An electron and a repulsive charge in a hard sphere with a field gradient and an axial octupole

In atomic units and without spin, H = ½p² + 1/r − 0.1(2z² − x² − y²) + 0.06(2z³ − 3x²z − 3y²z) in the continuum ball r < 3, with ψ = 0 at its wall. Enclose E, the lowest level with L_z = 2. Levels are counted within that sector.

Bounds are rounded outwards (lower ones and floors down, upper ones up). Gaps come from the printed numbers.

Split off U = −0.1(2z² − x² − y²) + 0.06(2z³ − 3x²z − 3y²z), which is at least −1.8 − 3.24 = −5.04 in the ball. The rest separates, and local energies bound its first levels:
level | orbital | at least | with U = −5.04
1 | 3d | 2.382 | −2.658
2 | 4f | 3.214 | −1.826
3 | 5g | 4.197 | −0.843
4 | 4d | 5.267 | 0.227
5 | 6h | 5.324 | 0.284
6 | 7i | 6.588 | 1.548
7 | 5f | 6.644 | 1.604
8 | 8k | 7.987 | 2.947
9 | 6g | 8.189 | 3.149
10 | 5d | 9.203 | 4.163
11 | 9l | 9.519 | 4.479
12 | 7h | 9.891 | 4.851

Try f = r²(3 − r)Y(2, 2), where Y(ℓ, m) are normalized spherical harmonics with Condon–Shortley signs.
  (2z² − x² − y²)Y(2, 2) = r²[−(4/7)Y(2, 2) + (2√3/7)Y(4, 2)], and ⟨r²⟩ = 252/55.
  (2z³ − 3x²z − 3y²z)Y(2, 2) = r³[−(4√7/21)Y(3, 2) + (10√77/231)Y(5, 2)], and ⟨r³⟩ = 567/55.
With ⟨½p²⟩ = 2 and ⟨1/r⟩ = 1/2, E ≤ 2 + 0.5 + 72/275 ≤ 2.762, and the variance is 1.875. Temple's bound E ≥ ⟨H⟩ − variance/(ρ − ⟨H⟩) needs a floor ρ under level 2 but above ⟨H⟩, and −1.826 is too low.

To raise it, replace U by sU − 5.04(1 − s), so that every level rises with s. A floor ρ for one level then stays valid at larger s. There, each negative root of (H − ρ)v = μ(H − ρ)²v in a basis gives a floor ρ + 1/μ for one of the levels below (Lehmann). With 105 polynomials, and each s chosen beforehand from their Ritz values:
s | floor used | new floors, from level 1 | seconds, given the matrices
0.05 | 4.851 for level 12 | −2.394, −1.574, −0.596, 0.487, 0.529, 1.789, 1.858, 3.188, 3.398, 4.424, 4.719 | 0.005
0.1 | 4.719 for level 11 | −2.132, −1.322, −0.349, 0.742, 0.780, 2.028, 2.113, 3.427, 3.647, 4.685 | 0.005
0.3 | 4.685 for level 10 | −1.089, −0.313, 0.633, 1.716, 1.823, 2.976, 3.140, 4.377, 4.649 | 0.005
0.35 | 4.649 for level 9 | −0.830, −0.060, 0.878, 1.956, 2.086, 3.212, 3.398, 4.613 | 0.005
0.55 | 4.613 for level 8 | 0.197, 0.949, 1.853, 2.913, 3.135, 4.156, 4.427 | 0.005
0.6 | 4.427 for level 7 | 0.452, 1.202, 2.096, 3.152, 3.397, 4.392 | 0.005
0.75 | 4.392 for level 6 | 1.212, 1.959, 2.821, 3.866, 4.180 | 0.004
0.8 | 4.180 for level 5 | 1.464, 2.211, 3.062, 4.104 | 0.004
1 | 4.104 for level 4 | 2.465, 3.215, 4.021 | 0.004
With ρ = 3.215 as the floor for level 2, the single function f gives E ≥ 2.7618 − 1.875/0.4532 ≥ −1.4. Three orthogonal functions, each normalized, do better:
function | row of H | row of H² | coefficient
r²(3 − r)Y(2, 2) | 2.7618, 0.6979, −0.3361 | 9.5022, 11.0807, −2.5029 | 10
r²(3 − r)(r − 21/10)Y(2, 2) | 0.6979, 6.1977, −0.2085 | 11.0807, 59.1795, −2.9567 | −2
r³(3 − r)Y(3, 2) | −0.3361, −0.2085, 3.5139 | −2.5029, −2.9567, 17.2271 | 1
That mixture has ⟨H⟩ ≈ 270.6807/105 ≈ 2.5779, ⟨H²⟩ ≈ 722.7059/105 ≈ 6.8829 and variance 0.237, so 2.20 ≤ E ≤ 2.58.

Lehmann's lower bound is Temple's for the best mixture. Here it and Ritz's upper bound use polynomials in r, x, y and z that vanish at the wall, and Δ ≈ 0.751 is the distance to level 2.
degree | functions | Lehmann from 3.215 | Ritz | gap/Δ | seconds, given the matrices
3 | 1 | −1.4 | 2.8 | 5.6 | 0.003
4 | 3 | 2.23 | 2.54 | 0.41 | 0.003
5 | 6 | 2.36 | 2.49 | 0.17 | 0.003
6 | 10 | 2.442 | 2.469 | 0.036 | 0.003
7 | 15 | 2.4562 | 2.4662 | 0.013 | 0.004
9 | 28 | 2.46478 | 2.46507 | 3.9e-4 | 0.004
11 | 45 | 2.465016 | 2.465049 | 4.4e-5 | 0.005
13 | 66 | 2.46504596 | 2.46504645 | 6.5e-7 | 0.006
The first floor, −1.826, is below E itself.

The best function has ⟨2z² − x² − y²⟩ ≈ −1.52 (f has −2.62) and ⟨2z³ − 3x²z − 3y²z⟩ ≈ −3.63 (f has 0), and its largest weights are 0.8551 on Y(2, 2), 0.1232 on Y(3, 2), 0.0195 on Y(4, 2), 0.0018 on Y(5, 2) and 2.3e-4 on Y(6, 2) (uncertified).

Scaling the applied fields:
factor | steps in s | level 2's floor before | after | lower | upper
0.1 | 1 | 2.710 | 3.214 | 2.40484 | 2.40485
0.3 | 2 | 1.702 | 3.215 | 2.43976 | 2.43977
0.7 | 4 | −0.314 | 3.219 | 2.47227 | 2.47228
1 | 9 | −1.826 | 3.215 | 2.46504 | 2.46505
At factor 1.3 no bound was found.